A two-dimensional donor in a disc with a magnetic field and a Robin wall: Temple and Lehmann bounds

In effective atomic units, H = ½(−i∇ + A)² − 1/r acts in the 2D continuum region r < 0.25, with ∂ψ/∂r = ½ψ at r = 0.25. The vector potential A_φ = 32r describes a uniform field B = 64. States go as e^(imφ). Enclose E, the lowest level with m = 0. Levels are counted within that sector.

Bounds, including intermediate ones, are rounded outwards (lower ones down, upper ones up). Gaps and percentages come from the printed numbers.

If E < ρ ≤ E₂, the second level, then (H − E)(H − ρ) ≥ 0. That gives Temple's E ≥ ⟨H⟩ − variance/(ρ − ⟨H⟩) whenever ⟨H⟩ < ρ. Here ½(m/r + A_φ)² = 512r². A polynomial with one node whose local energy Hψ/ψ is proved to exceed 110 shows that E₂ does too. Take ρ = 110.

Put r = 0.25x and write the radial function as f(x). On 0 < x < 1,
  Hf = [−8x f″ − 8f′ − (4 − 32x³)f]/x.
The measure is x dx, and f needs f′(1) = (1/8)f(1). In two dimensions ⟨H²⟩ diverges without the cusp f′(0) = −½f(0), so that is imposed too. The first three basis functions are
  f₁ = 10 − 5x + 3x²,  Hf₁ = −76 − 12x + 320x² − 160x³ + 96x⁴
  f₂ = 23x² − 15x³,  Hf₂ = −736 + 988x + 60x² + 736x⁴ − 480x⁵
  f₃ = 31x³ − 23x⁴,  Hf₃ = −2232x + 2820x² + 92x³ + 992x⁵ − 736x⁶
i, j | ⟨fᵢ, fⱼ⟩ | ⟨fᵢ, Hfⱼ⟩ | ⟨Hfᵢ, Hfⱼ⟩
1, 1 | 401/12 | 5938/35 | 357548/105
1, 2 | 309/14 | 20689/105 | 6289832/495
2, 2 | 2977/168 | 56164/105 | 21439996/385
1, 3 | 3179/168 | 12188/63 | 7691452/495
2, 3 | 1339/84 | 786799/1386 | 423958696/6435
3, 3 | 5249/360 | 2223413/3465 | 1385577542/15015

Alone, f₁ has ⟨H⟩ = 71256/14035 ≈ 5.077 and variance 76.13. Subtracting 76.13/104.9 ≈ 0.726 gives E ≥ 4.351.
The 2×2 secular equation ε² − 116.024ε + 494.506 ≈ 0 has roots 4.4314 and 111.60 (rounded up), so E ≤ 4.4314. Lehmann's vector, which maximizes the Temple bound, is near
  f = 7f₁ − 2f₂ = 70 − 35x − 25x² + 30x³,
  Hf = 940 − 2060x + 2120x² − 1120x³ − 800x⁴ + 960x⁵,
with ⟨H⟩ = 82920/18317 ≈ 4.5269 and variance 10.53. Subtracting 10.53/105.5 ≈ 0.0998 gives E ≥ 4.4271.
The 3×3 secular equation ε³ − 507.501ε² + 45581.7ε − 192001 ≈ 0 has roots 4.4288, 110.41 and 392.67 (rounded up), so E ≤ 4.4288. Lehmann's vector is near
  f = 23f₁ − 4f₂ − f₃ = 230 − 115x − 23x² + 29x³ + 23x⁴,
  Hf = 1196 − 1996x + 4300x² − 3772x³ − 736x⁴ + 928x⁵ + 736x⁶,
with ⟨H⟩ ≈ 4.428958 and variance 0.04194. Subtracting 0.04194/105.6 ≈ 0.000397 gives E ≥ 4.428561.

More polynomials close the gap, which is given relative to Δ = E₂ − E ≈ 106:
functions | Ritz upper | Temple with Ritz's vector | Lehmann lower | gap/Δ | seconds
1 | 5.08 | 4.35 | 4.35 | 0.0069 | 0.002
2 | 4.4314 | 4.4205 | 4.4271 | 4.1e-5 | 0.003
3 | 4.42871 | 4.42855 | 4.42856 | 1.4e-6 | 0.005
4 | 4.42871 | 4.42857 | 4.42859 | 1.1e-6 | 0.005
6 | 4.428695050 | 4.428695035 | 4.428695037 | 1.2e-10 | 0.008

At ρ = 110, raising the lower bound from 4.42856 to 4.428695037 closes 90% of the 3-function gap.

The sector's lowest level of H + g/r is concave in g, with slope ⟨1/r⟩. Local-energy bounds put it above 13.5 at g = 1, above −6.0 at g = −1 and below 4.5 at g = 0. The two chords give 9.0 ≤ ⟨1/r⟩ ≤ 10.5.